Three-spin clusters in a Heisenberg magnet on a graph of nine sites and twelve bonds

Site i has spin sᵢ and spin vector Sᵢ (ħ = 1). Enclose the lowest eigenvalue E₀ of
  (a) H = 4S₁·S₂ + 4S₁·S₃ + S₁·S₄ + 4S₂·S₅ + 4S₃·S₆ + S₃·S₇ + S₄·S₅ + 2S₄·S₈ + 4S₅·S₉ + 4S₆·S₉ + 2S₇·S₈ + S₇·S₉, with all spins 1/2
  (b) H = 6S₁·S₂ + 2S₁·S₃ + 6S₁·S₄ + 6S₂·S₅ + 6S₃·S₆ + 6S₃·S₇ + 6S₄·S₅ + S₄·S₈ + 2S₅·S₉ + 6S₆·S₉ + S₇·S₈ + 6S₇·S₉, with all spins 1/2
  (c) H = 5S₁·S₂ + S₁·S₃ + S₁·S₄ + 6S₂·S₅ + 5S₃·S₆ + S₃·S₇ + S₄·S₅ + 6S₄·S₈ + 5S₅·S₉ + 6S₆·S₉ + 6S₇·S₈ + S₇·S₉, with all spins 1/2

Bounds are rounded outwards (lower ones down, upper ones up). Percentages come from the rounded numbers as printed.

(a) Giving each term its own lowest eigenvalue, E₀ ≥ −24. On the doublets of three spins ½, the swaps 2Sᵢ·Sⱼ + ½ act as reflections in mirrors 60° apart. So a cluster with couplings u, v, w has the levels −(u + v + w)/4 ± R/2, with R² = u² + v² + w² − uv − uw − vw, and a quartet at (u + v + w)/4. Split H into these parts:
  S₁·S₂ + S₁·S₄ has R² = 1 + 1 − 1 = 1, minimum −1
  3S₁·S₂ + 3S₂·S₅ has R² = 9 + 9 − 9 = 9, minimum −3
  3S₁·S₃ + 3S₃·S₆ has R² = 9, minimum −3
  S₁·S₃ + S₃·S₇ has R² = 1, minimum −1
  S₂·S₅ + S₅·S₉ has R² = 1, minimum −1
  S₃·S₆ + S₆·S₉ has R² = 1, minimum −1
  S₄·S₅ + S₅·S₉ has R² = 1, minimum −1
  2S₄·S₈ + 2S₇·S₈ has R² = 4 + 4 − 4 = 4, minimum −2
  2S₅·S₉ + 2S₆·S₉ has R² = 4, minimum −2
  S₆·S₉ + S₇·S₉ has R² = 1, minimum −1
The shared terms add up: 1 + 3 = 4 for S₁·S₂; 3 + 1 = 4 for S₂·S₅, S₁·S₃, S₃·S₆; 1 + 1 + 2 = 4 for S₅·S₉; 1 + 2 + 1 = 4 for S₆·S₉. So E₀ ≥ −16.

For an upper bound, take a + b + c + d, where a = (1,2)(3,6)(4,8)(5,9), b = (1,3)(2,5)(4,8)(6,9), c = (1,2)(3,6)(5,9)(7,8), d = (1,3)(2,5)(6,9)(7,8) are products of singlets (↑↓ − ↓↑)/√2, with the free spin up. Between two of them, Sᵢ·Sⱼ is −3/4 or 3/4 times the overlap if their bonds link i to j in an odd or even number of steps, and otherwise 0. So
  ⟨a|H|a⟩ = (3/4)(−4 − 4 − 2 − 4) = −21/2
  ⟨a|b⟩ = 1/4, ⟨a|H|b⟩ = (3/16)(−4 − 4 − 4 − 4 − 2 − 4 − 4) = −39/8
  ⟨a|c⟩ = 1/2, ⟨a|H|c⟩ = (3/8)(−4 − 4 − 2 − 4 − 2) = −6
  ⟨a|d⟩ = 1/8, ⟨a|H|d⟩ = (3/32)(−4 − 4 − 4 − 4 − 2 − 4 − 4 − 2) = −21/8
  ⟨b|H|b⟩ = (3/4)(−4 − 4 − 2 − 4) = −21/2
  ⟨b|c⟩ = 1/8, ⟨b|H|c⟩ = (3/32)(−4 − 4 − 4 − 4 − 2 − 4 − 4 − 2) = −21/8
  ⟨b|d⟩ = 1/2, ⟨b|H|d⟩ = (3/8)(−4 − 4 − 2 − 4 − 2) = −6
  ⟨c|H|c⟩ = (3/4)(−4 − 4 − 4 − 2) = −21/2
  ⟨c|d⟩ = 1/4, ⟨c|H|d⟩ = (3/16)(−4 − 4 − 4 − 4 − 4 − 4 − 2) = −39/8
  ⟨d|H|d⟩ = (3/4)(−4 − 4 − 4 − 2) = −21/2
and ⟨H⟩ = [−21/2 + 2·(−39/8) + 2·(−6) + 2·(−21/8) − 21/2 + 2·(−21/8) + 2·(−6) − 21/2 + 2·(−39/8) − 21/2]/[1 + 2·(1/4) + 2·(1/2) + 2·(1/8) + 1 + 2·(1/8) + 2·(1/2) + 1 + 2·(1/4) + 1] = −64/5 = −12.8.

Hence −16 ≤ E₀ ≤ −12.8, a gap of 25% of the trial energy's depth below the spectrum's mean (at 0). Numerically (uncertified) E₀ ≈ −13.3452, so the lower bound has 83% of the slack.

(b) Term by term, E₀ ≥ −81/2. Split H into these parts:
  6S₁·S₂ + 6S₂·S₅ has R² = 36 + 36 − 36 = 36, minimum −6
  2S₁·S₃ + 2S₃·S₇ has R² = 4, minimum −2
  6S₁·S₄ + 6S₄·S₅ has R² = 36, minimum −6
  6S₃·S₆ + 6S₆·S₉ has R² = 36, minimum −6
  4S₃·S₇ + 4S₇·S₉ has R² = 16 + 16 − 16 = 16, minimum −4
  S₄·S₈ + S₇·S₈ has R² = 1, minimum −1
  2S₅·S₉ + 2S₇·S₉ has R² = 4, minimum −2
Here 2 + 4 = 6 for S₃·S₇; 4 + 2 = 6 for S₇·S₉. So E₀ ≥ −27.

For an upper bound, take the state with
  S₁ + S₅ (spin 1) and S₂ + S₄ (spin 1) coupled to spin 0, with scalar product −2
  S₆ + S₇ (spin 1) and S₃ + S₉ (spin 1) coupled to spin 0, with scalar product −2
  S₈ᶻ = 1/2
In a group of sites at its largest spin p, Sᵢ acts as sᵢ/p times the group's spin, and an inner bond gives sᵢsⱼ. A bond between separate factors of the state gives ⟨Sᵢᶻ⟩⟨Sⱼᶻ⟩. This gives ⟨H⟩ = 6·(−1/2) + 6·(−1/2) + 6·(−1/2) + 6·(−1/2) + 6·(−1/2) + 6·(−1/2) + 6·(−1/2) + 6·(−1/2) = −24.

Hence −27 ≤ E₀ ≤ −24, a gap of 13% of the trial energy's depth below the spectrum's mean (at 0). Numerically E₀ ≈ −24.1795, so the lower bound has 94% of the slack.

(c) Term by term, E₀ ≥ −33. Split H into these parts:
  S₁·S₂ + S₁·S₄ has R² = 1, minimum −1
  4S₁·S₂ + 4S₂·S₅ has R² = 16, minimum −4
  S₁·S₃ + S₃·S₇ has R² = 1, minimum −1
  2S₂·S₅ + 2S₅·S₉ has R² = 4, minimum −2
  5S₃·S₆ + 5S₆·S₉ has R² = 25 + 25 − 25 = 25, minimum −5
  S₄·S₅ + S₅·S₉ has R² = 1, minimum −1
  6S₄·S₈ + 6S₇·S₈ has R² = 36, minimum −6
  S₅·S₉ + S₆·S₉ has R² = 1, minimum −1
  S₅·S₉ + S₇·S₉ has R² = 1, minimum −1
Here 1 + 4 = 5 for S₁·S₂; 4 + 2 = 6 for S₂·S₅; 2 + 1 + 1 + 1 = 5 for S₅·S₉; 5 + 1 = 6 for S₆·S₉. So E₀ ≥ −22.

For an upper bound, take 3a + 3b + 2c + 2d, where a = (1,2)(3,6)(4,8)(5,9), b = (1,2)(3,6)(5,9)(7,8), c = (1,3)(2,5)(4,8)(6,9), d = (1,3)(2,5)(6,9)(7,8). Between two of them, Sᵢ·Sⱼ is −3/4 or 3/4 times the overlap if their bonds link i to j in an odd or even number of steps, and otherwise 0. So
  ⟨a|H|a⟩ = (3/4)(−5 − 5 − 6 − 5) = −63/4
  ⟨a|b⟩ = 1/2, ⟨a|H|b⟩ = (3/8)(−5 − 5 − 6 − 5 − 6) = −81/8
  ⟨a|c⟩ = 1/4, ⟨a|H|c⟩ = (3/16)(−5 − 1 − 6 − 5 − 6 − 5 − 6) = −51/8
  ⟨a|d⟩ = 1/8, ⟨a|H|d⟩ = (3/32)(−5 − 1 − 6 − 5 − 6 − 5 − 6 − 6) = −15/4
  ⟨b|H|b⟩ = (3/4)(−5 − 5 − 5 − 6) = −63/4
  ⟨b|c⟩ = 1/8, ⟨b|H|c⟩ = (3/32)(−5 − 1 − 6 − 5 − 6 − 5 − 6 − 6) = −15/4
  ⟨b|d⟩ = 1/4, ⟨b|H|d⟩ = (3/16)(−5 − 1 − 6 − 5 − 5 − 6 − 6) = −51/8
  ⟨c|H|c⟩ = (3/4)(−1 − 6 − 6 − 6) = −57/4
  ⟨c|d⟩ = 1/2, ⟨c|H|d⟩ = (3/8)(−1 − 6 − 6 − 6 − 6) = −75/8
  ⟨d|H|d⟩ = (3/4)(−1 − 6 − 6 − 6) = −57/4
and ⟨H⟩ = [9·(−63/4) + 18·(−81/8) + 12·(−51/8) + 12·(−15/4) + 9·(−63/4) + 12·(−15/4) + 12·(−51/8) + 4·(−57/4) + 8·(−75/8) + 4·(−57/4)]/[9 + 18·(1/2) + 12·(1/4) + 12·(1/8) + 9 + 12·(1/8) + 12·(1/4) + 4 + 8·(1/2) + 4] = −1197/64 ≤ −18.7031.

Hence −22 ≤ E₀ ≤ −18.7031, a gap of 18% of the trial energy's depth below the spectrum's mean (at 0). Numerically E₀ ≈ −19.4324, so the lower bound has 78% of the slack.